Free energy of the five-colouring problem on the square lattice with second neighbours

The infinite square lattice with second neighbours has a site at each integer (x,y). Sites that differ by (1,0) or (0,1) share a bond of type 1, and those that differ by (1,−1) or (1,1) share a bond of type 2. Each site has one of the colours a, b, c, d, e, and δᵢⱼ is 1 for equal colours and 0 otherwise. The Boltzmann weight has a factor (1 − δᵢⱼ) for each bond of type 1 and (3/2)^δᵢⱼ for each bond of type 2. Bound κ = lim Z^(1/N), where Z sums these weights on a rectangle of N sites with free boundaries. The free energy per site is −kT ln κ.

Bounds are rounded outwards (lower ones down, upper ones up), and the gaps between them come from the printed numbers.

Let λₙ and μₙ be the growth factors of Z per row on an open strip and on a cylinder, with rows of n sites. Building Z column by column instead uses a matrix S that is symmetric, because the weights are mirror symmetric. Rayleigh's principle for S, with half of a strip as trial vector, gives κ^(n−m) ≥ λₙ/λₘ for odd m < n, and tr Sⁿ gives κⁿ ≤ μₙ for even n (Calkin–Wilf).

Each growth factor is the top eigenvalue of a transfer matrix T. Rows equivalent under spatial symmetry or any permutation of the states form one class. Entry (i, j) sums the weights of all rows of class j that can follow one of class i. Rows that are forbidden, or that nothing can follow, are left out.

Strip of 1, on a alone: λ₁ = 4.
Strip of 2, on ab alone: λ₂ = 69/4.
Cylinder of 2, joined both ways round, on ab alone: μ₂ = 393/16.
Strip of 3, on aba, abc: 16T = [393 924; 308 840], so λ₃ = (1233 + √1338177)/32 ≈ 74.681.
Cylinder of 3, on abc alone: μ₃ = 261/4.
Strip of 4, on abab, abac, abca, abcd: 64T = [2409 11100 3084 8280; 1850 9338 3284 7528; 1028 6568 4176 6848; 1380 7528 3424 6964] maps (59, 52, 43, 45) to (1224543, 1074698, 889916, 933488), so 1074698/52 ≤ 64λ₄ ≤ 1224543/59. Numerically, λ₄ ≈ 323.51.
Cylinder of 4, on abab, abac, abcd: 256T = [15873 67440 44928; 11240 53064 39296; 7488 39296 34880] maps (50, 40, 31) to (4884018, 3902736, 3027520), so 3902736/40 ≤ 256μ₄ ≤ 4884018/50. Numerically, μ₄ ≈ 381.31.

Each eigenvalue lies between a Rayleigh quotient and the largest ratio (Tv)ᵢ/vᵢ of a positive vector (Collatz–Wielandt), and what follows uses those enclosures unrounded, or the exact values. The table takes the best m, and gives the least gap so far in ln κ over the estimated entropy, Δ ≈ 1.1 per site. The time at n = 5 includes finding μ₅.
n | m | κ ≥ | κ ≤ | gap/Δ | time
2 | 1 | 4.3125 | 4.9561 | 13% | <0.01 s
3 | 1 | 4.3209 | – | 12% | <0.01 s
4 | 3 | 4.3318 | 4.4190 | 1.8% | 0.01 s
5 | 3 | 4.3321 | – | 1.8% | 0.06 s
6 | 5 | 4.3325 | 4.3513 | 0.39% | 0.8 s
7 | 5 | 4.3325 | – | 0.39% | 0.7 s
8 | 7 | 4.3326 | 4.3374 | 0.10% | 23 s

Parity matters here: μ₃^(1/3) = 4.026 is below κ.

Altogether 1.4661 ≤ ln κ ≤ 1.4673. With all weights raised to the powers 1 ∓ 0.1, μ₈ gives κ ≤ 4.1978 and κ ≤ 4.4862. As ln κ is convex in that power, chords to κ ≥ 4.3326 bound its slope, the mean log weight per site: 0.316 ≤ ⟨ln w⟩ ≤ 0.349. So the entropy has 1.117 ≤ ln κ − ⟨ln w⟩ ≤ 1.152.